Weighted clusters for a compass-type model on the J₁–J₂ body-centred cubic lattice, K = (−1, −0.3)

Spins 1/2 with Pauli matrices σ = (X, Y, Z) sit on the infinite J₁–J₂ body-centred cubic lattice. Its 3D cell has one site (A), and A(1,0,0) is A shifted by (1,0,0) cells. Each cell's seven bonds form two symmetry classes:
class 1, K₁ = −1: x-bonds A–A(1,0,0), A–A(0,1,0), A–A(0,0,1), A–A(1,1,1) (first neighbours, making a connected net)
class 2, K₂ = −0.3: y-bonds A–A(1,1,0), A–A(1,0,1), A–A(0,1,1) (second neighbours, making separate nets)
H = Σ K σᵞᵢσᵞⱼ counts each bond once. Here γ is the bond's own axis. Bound the ground-state energy per site, e.

Bounds are rounded outwards (lower ones down, upper ones up). Gaps and percentages come from the printed numbers.

Let k₁, k₂ be the means of ⟨σᵞσᵞ⟩ over each class. Then e = −4k₁ − 0.9 k₂. A site's half of its bonds splits by axis into anticommuting sums, with norms (4, 0.9) at A. Their squares add, so e ≥ −√(4² + 0.9²) ≥ −4.1000.

Any state bounds e from above. These repeat a unit along the given cell vectors, perhaps with commuting or disjoint gates on top, so that interval arithmetic can evaluate them on the infinite lattice.
optimized unit | repeated by | e ≤
one unentangled spin | (1,0,0) (0,1,0) (0,0,1) | −4 + 10⁻⁶
one spin with 7 commuting gates exp(−iθSᶻSᶻ), one a bond, in local axes | (1,0,0) (0,1,0) (0,0,1) | −4.0084
one 15-site cluster | (2,2,3) (2,−1,0) (1,2,0) | −4.0033
one 16-site cluster joined by four 4-site gates | (2,2,2) (2,−1,0) (1,2,−1) | −4.0040

For Anderson's cluster bound, spread one cell's total couplings, −4 for k₁ and −0.9 for k₂, over the matching terms in a cluster, to make an operator W. Averaged over its symmetry copies, ⟨W⟩ = e in the ground state, so e ≥ λ for its lowest eigenvalue λ. The weights can be tuned, and other terms added with weights that cancel over equivalent places, since neither changes that average. These are six of 50 clusters tried with tuned weights, each the best trade-off of bound and simplicity in its size range, except IV, picked as a weaker contrast:
I, a triangle with two of its 25 neighbours: A, A(1,0,0), A(0,0,−1), A(1,1,0), A(0,−1,−1)
II, a triangle with four of its 25 neighbours: A, A(1,0,0), A(0,0,−1), A(1,1,0), A(0,−1,−1), A(1,0,1), A(−1,0,−1)
III, a class-1 bond with six of its 20 neighbours: A, A(1,0,0), A(0,−1,0), A(0,0,−1), A(1,1,0), A(1,0,1), A(0,−1,−1), A(1,1,1)
IV, A with eight of its 14 neighbours: A, A(1,0,0), A(−1,0,0), A(0,1,0), A(0,−1,0), A(0,0,1), A(0,0,−1), A(1,1,1), A(−1,−1,−1)
V, a class-1 bond with eight of its 20 neighbours: A, A(1,0,0), A(−1,0,0), A(2,0,0), A(0,−1,0), A(0,0,−1), A(1,1,0), A(1,0,1), A(0,−1,−1), A(1,1,1)
VI, a class-2 square with ten of its 34 neighbours: A, A(1,1,0), A(1,0,−1), A(0,−1,−1), A(1,0,0), A(0,0,−1), A(0,1,0), A(0,−1,0), A(2,1,0), A(1,1,1), A(1,1,−1), A(1,−1,−1), A(−1,−1,−1), A(0,−1,−2)

The table has certified lower bounds on e, with the number of free weights in brackets. The gap is from a row's best bound to the best trial state's energy, relative to that energy's magnitude, 4.0084.
cluster | sites | bonds by class | equal weights | tuned weights | added pair terms | added four-site terms | gap | seconds
I | 5 | 6+3 | −4.0455 | −4.0379 (2) | −4.0280 (6) | −4.0270 (12) | 0.46% | 0.2
II | 7 | 8+5 | −4.0423 | −4.0233 (4) | −4.0141 (15) | −4.0139 (60) | 0.14% | 1
III | 8 | 13+6 | −4.0316 | −4.0184 (2) | −4.0184 (6) | −4.0184 (30) | 0.25% | 1
IV | 9 | 8+12 | −4.0344 | none free | none free | none free | 0.65% | 0.1
V | 10 | 15+6 | −4.0319 | −4.0184 (3) | −4.0177 (15) | −4.0177 (105) | 0.23% | 6
VI | 14 | 24+17 | −4.0237 | −4.0154 (4) | −4.0103 (18) | not run | 0.047% | 21
On VI, tuned weights close 54% of the gap from −4.0237 and added pair terms 33%. The 7 sites of II beat the 9 of IV by 0.0205.

Number the sites of III from 1 to 8. Each row's terms share its weight evenly.
for | terms | equal weight | mean in a ground state of that W | tuned weight
k₁ | 1–2 | −4/13 | 0.985 | −1.76
k₁ | 1–3, 1–4, 1–8, 2–5, 2–6, 2–7 | −24/13 | 0.990 | −3.98
k₁ | 3–6, 3–7, 4–5, 4–7, 5–8, 6–8 | −24/13 | 0.995 | 1.74
k₂ | 1–5, 1–6, 1–7, 2–3, 2–4, 2–8 | −0.9 | 0.071 | −0.9
Equal weights let k₁ be 0.985 on 1–2 but 0.995 on the equivalent 3–6. Tuning gives these two terms the weights −1.8 and 0.29, and both means become 0.995 in a mixture of the tuned W's lowest states. With these rounded weights, interval Cholesky factorization proves W ≥ −4.0184, so e ≥ −4.0184.

The best lower bound is the table's entry for VI with added pair terms, whose certificate isn't printed. So −4.0103 ≤ e ≤ −4.0084.

Retuning cluster V, without added terms, at other values of K₂ gives these bounds, beside its uncertified means:
K₂ | e ≥ | k₁ | k₂
−0.9 | −4.2132 | 0.92 | 0.20
−0.7 | −4.1160 | 0.96 | 0.13
−0.5 | −4.0545 | 0.98 | 0.08
−0.1 | −4.0020 | 1.00 | 0.01
0.1 | −4.0020 | 1.00 | −0.01
0.5 | −4.0545 | 0.98 | −0.08
Used as a trial state at another K₂, the original ground state has energy e + (3k₂)(K₂ + 0.3), which can't be below that row's bound. Since e ≤ −4.0084, K₂ = −0.1 gives k₂ ≥ (−4.0020 + 4.0084)/0.6 ≥ 0.010 and K₂ = −0.5 gives k₂ ≤ (−4.0545 + 4.0084)/(−0.6) ≤ 0.077.